An exciton in one subband of a thick well in a magnetic field

The attraction v is the mean of 1/√(r² + z²) over a Gaussian separation z with standard deviation w = 2. In excitonic units the relative motion in the continuum plane has H = −½∇² + V, with V = −v + 0.0078125r² for equal masses and zero pseudomomentum in a field B = 0.25. Enclose E, the lowest level with angular momentum m = 3.

Bounds are rounded outwards (lower ones down, upper ones up), and coefficients so as to lower each tangent and raise the parabola. Gaps and percentages come from the printed numbers.

On radial functions, with measure r dr, H = −½(d²/dr² + (1/r)d/dr) + 4.5/r² + V. Near 0, v ≈ 0.3989 ln(4.239/r), and far out v ≈ 1/r − 2/r³. Since V ≥ −1/r, the Coulomb level with no nodes, n = 7/2, gives E ≥ −1²/(2·3.5²) = −2/49. V is convex in 1/r, so it lies above its tangent at r = 4.7, 0.495 − 2.448/r. Hence E ≥ 0.495 − 2.448²/(2·3.5²) ≥ 0.2503. V is concave in r², so it lies below the parabola −0.2627 + 0.01084r² that touches at r = 5.2. Its frequency is ω = √0.02168, so E ≤ −0.2627 + 4ω ≤ 0.3263.

The positive function ψ = r³ (r + 43)^(253.7) exp(−6.03r) has
  Hψ/ψ = V − 18.18045 + 0.455/r + 1550.461/(r + 43) − 32054.995/(r + 43)².
Interval arithmetic shows that this exceeds 0.305 everywhere, so by Barta's theorem E does too.
Some values, each from the unrounded v:
r | r·v | V | tangent | parabola | Hψ/ψ
0.2 | 0.244 | −1.22 | −11.7 | −0.262 | 1.59
0.5 | 0.433 | −0.864 | −4.40 | −0.260 | 0.568
1 | 0.614 | −0.606 | −1.95 | −0.252 | 0.349
3 | 0.870 | −0.220 | −0.321 | −0.165 | 0.308
4 | 0.913 | −0.103 | −0.117 | −0.0893 | 0.307
5 | 0.938 | 0.00763 | 0.00540 | 0.00830 | 0.307
8 | 0.972 | 0.378 | 0.189 | 0.431 | 0.332
10 | 0.982 | 0.683 | 0.250 | 0.821 | 0.391
30 | 0.998 | 7.00 | 0.413 | 9.49 | 4.06

Temple's E ≥ ⟨H⟩ − variance/(ρ − ⟨H⟩) needs a floor ρ under all but one level of m = 3. The tangent at r = 5.5, with n = 9/2, gives 0.6932 − 3.461²/(2·4.5²) ≥ 0.3974. Counting nodes in a staircase below V gives ρ = 0.565. The trial φ = r³ (1 + 0.96r)exp(−0.96r) has Hφ = r³ (3.6864 − 0.442368r)exp(−0.96r) + Vφ, so ⟨H⟩ ≈ 0.3072 − 0.2035 + 0.2176 = 0.3213, the first term being kinetic, with variance 0.00722. Subtracting 0.00722/0.244 gives E ≥ 0.291.

Lehmann's and Ritz's bounds from r³ (1 + αr)exp(−αr), with a geometric sequence of α chosen afresh in each row. The moments (uncertified) are Ritz's, and the variance is that of the mixture with the highest Temple bound. Gaps are relative to the last ⟨v⟩.
functions | first α | ratio | ⟨r⟩ | ⟨v⟩ | variance | lower | upper | gap/⟨v⟩ | seconds, given the α
1 | 0.96 | – | 5.02 | 0.204 | 0.0072 | 0.291 | 0.322 | 0.16 | 0.006
2 | 1 | 1.5 | 5.15 | 0.196 | 0.0031 | 0.302 | 0.316 | 0.071 | 0.006
3 | 1.2 | 1.2 | 5.03 | 0.198 | 0.0010 | 0.3076 | 0.3109 | 0.017 | 0.008
5 | 1 | 1.2 | 5.01 | 0.199 | 2.9e-4 | 0.30939 | 0.30996 | 0.0029 | 0.01
8 | 0.5 | 1.2 | 5.02 | 0.198 | 2.1e-5 | 0.309791 | 0.309866 | 3.8e-4 | 0.02
12 | 0.7 | 1.2 | 5.02 | 0.198 | 1.1e-6 | 0.3098529 | 0.3098568 | 2.0e-5 | 0.02
17 | 0.4 | 1.2 | 5.02 | 0.198 | 1.1e-7 | 0.30985591 | 0.30985634 | 2.2e-6 | 0.03

So 0.30985591 ≤ E ≤ 0.30985634. Half of the variance comes from r < 4.5 with one function, and from r < 7.8 with 17. Relative to ⟨v⟩, the earlier lower bounds fall short of the best upper one by 177% (Coulomb), 30% (tangent) and 2.5% (Barta).

Some low levels:
m, level | tangent | parabola | lower | upper
0, 1 | −0.493 | −0.246 | −0.36335 | −0.36333
1, 1 | −0.106 | 0.0002 | −0.04527 | −0.04525
0, 2 | −0.106 | 0.1736 | 0.07880 | 0.07883
2, 1 | 0.09 | 0.1736 | 0.14857 | 0.14858
1, 2 | 0.09 | 0.3263 | 0.26257 | 0.26259
0, 3 | 0.09 | 0.4695 | 0.38029 | 0.38050
So 2p lies at least 0.124 below 2s.